Sharing out the kinetic energy in H₆⁵⁺ as a piece of the body-centred cubic lattice

Nuclei 1–6, each of charge 1, are fixed at (0,0,0), (0,2,2), (1,1,1), (1,1,3), (2,2,2) and (3,3,3), in units of 0.6/√3. An electron in ℝ³, at distances r₁, …, r₆ from them, has H = −½Δ − 1/r₁ − … − 1/r₆ in atomic units. How well do fragments of fewer than 6 nuclei bound its ground energy E from below?

Bounds are rounded outwards (lower ones down, upper ones up). Gaps, and the percentages of them closed, come from the printed bounds.

The point group C₂ makes the sites within {1,6}, {2,4} and {3,5} equivalent. The distances are
site | to 1 | to 2 | to 3 | to 4 | to 5 | to 6
1 | 0 | 0.980 | 0.6 | 1.15 | 1.2 | 1.8
2 | 0.980 | 0 | 0.6 | 0.6 | 0.693 | 1.15
3 | 0.6 | 0.6 | 0 | 0.693 | 0.6 | 1.2

If H is an average of Hamiltonians with charges on fewer sites, E is at least the average of their ground energies, since H's ground state is a trial state for each of these fragments. If each fragment's weight is shared among its images under C₂, it's enough to match the total charges 2 on {1,6}, 2 on {2,4} and 2 on {3,5}. Single atoms do best with charge 6 each and the weights 1/3, 1/3 and 1/3, which gives E ≥ −18. For more sites, a search with linear programs picks weights, and charges in steps of 0.5. Beyond pairs it skips some sets of sites, favouring the most spread out. Pairs are certified in spheroidal coordinates, larger fragments by Birman–Schwinger.

With nearest-neighbour pairs:
−½Δ − 3/r₁ − 3/r₃ (sites 0.6 apart) ≥ −10.403, weight 2/3
−½Δ − 3/r₂ − 3/r₄ (sites 0.6 apart) ≥ −10.403, weight 1/3
The charges add up: (2/3)(3) = 2 on {1,6}; (1/3)(6) = 2 on {2,4}; (2/3)(3) = 2 on {3,5}. So E ≥ −(2/3)(10.403) − (1/3)(10.403) ≥ −10.403.

With all pairs:
−½Δ − 3/r₁ − 3/r₄ (sites 1.15 apart) ≥ −7.675, weight 1/5
−½Δ − 3.5/r₁ − 3.5/r₄ ≥ −9.729, weight 4/35
−½Δ − 3.5/r₁ − 3.5/r₅ (sites 1.2 apart) ≥ −9.543, weight 2/7
−½Δ − 2.5/r₂ − 2.5/r₅ (sites 0.693 apart) ≥ −7.347, weight 2/5
The charges add up: (1/5)(3) + (4/35)(3.5) + (2/7)(3.5) = 2 on {1,6}; (1/5)(3) + (4/35)(3.5) + (2/5)(2.5) = 2 on {2,4}; (2/7)(3.5) + (2/5)(2.5) = 2 on {3,5}. So E ≥ −(1/5)(7.675) − (4/35)(9.729) − (2/7)(9.543) − (2/5)(7.347) ≥ −8.313.

With triples:
−½Δ − 2/r₁ − 2/r₂ − 2/r₅ (sites 0.980, 1.2, 0.693 apart) ≥ −7.239, weight 1
Its images average to H, so E ≥ −7.239.

With quadruples:
−½Δ − 2/r₁ − 1/r₂ − 1/r₄ − 2/r₅ (sites 0.980, 1.15, 1.2, 0.6, 0.693, 0.6 apart) ≥ −7.001, weight 1
Its images average to H, so E ≥ −7.001.

All 6 nuclei together, with 10 Sturmian shells each, give −6.8448 ≤ E ≤ −6.8405 in 2.4 s. Gaps are measured from −6.8405.
fragments | site sets tried | lower | gap/(−E) | previous gap closed | added time
atoms | 3 | −18 | 163% | – | –
nearest-neighbour pairs | 4 | −10.403 | 52% | 68% | 60 ms
all pairs | 9 | −8.313 | 22% | 59% | 0.3 s
triples | 8 | −7.239 | 5.8% | 73% | 10 s
quadruples | 8 | −7.001 | 2.3% | 60% | 26 s

By weight, the chosen pairs are 0.981 apart, against 0.896 over all 15 pairs. Searching again without one pair and its equivalents takes −8.313 to −8.550 for {1,5}, −8.444 for {1,4} and −8.444 for {2,5}. The pair bound lets each fragment choose its own state, with these uncertified moments:
state | ⟨−½Δ⟩ | ⟨1/r⟩ at 1,6 | ⟨1/r⟩ at 2,4 | ⟨1/r⟩ at 3,5
{1,4}, charges 3, 3 | 4.06 | 1.96 | 1.96 | –
{1,4}, charges 3.5, 3.5 | 5.36 | 2.16 | 2.16 | –
{1,5}, charges 3.5, 3.5 | 5.35 | 2.13 | – | 2.13
{2,5}, charges 2.5, 2.5 | 4.16 | – | 2.30 | 2.30
all 6 | 2.6 | 1.11 | 1.75 | 1.86
On average they pay 4.62 of kinetic energy for 12.9 of attraction, where the real state pays 2.6 for 9.4.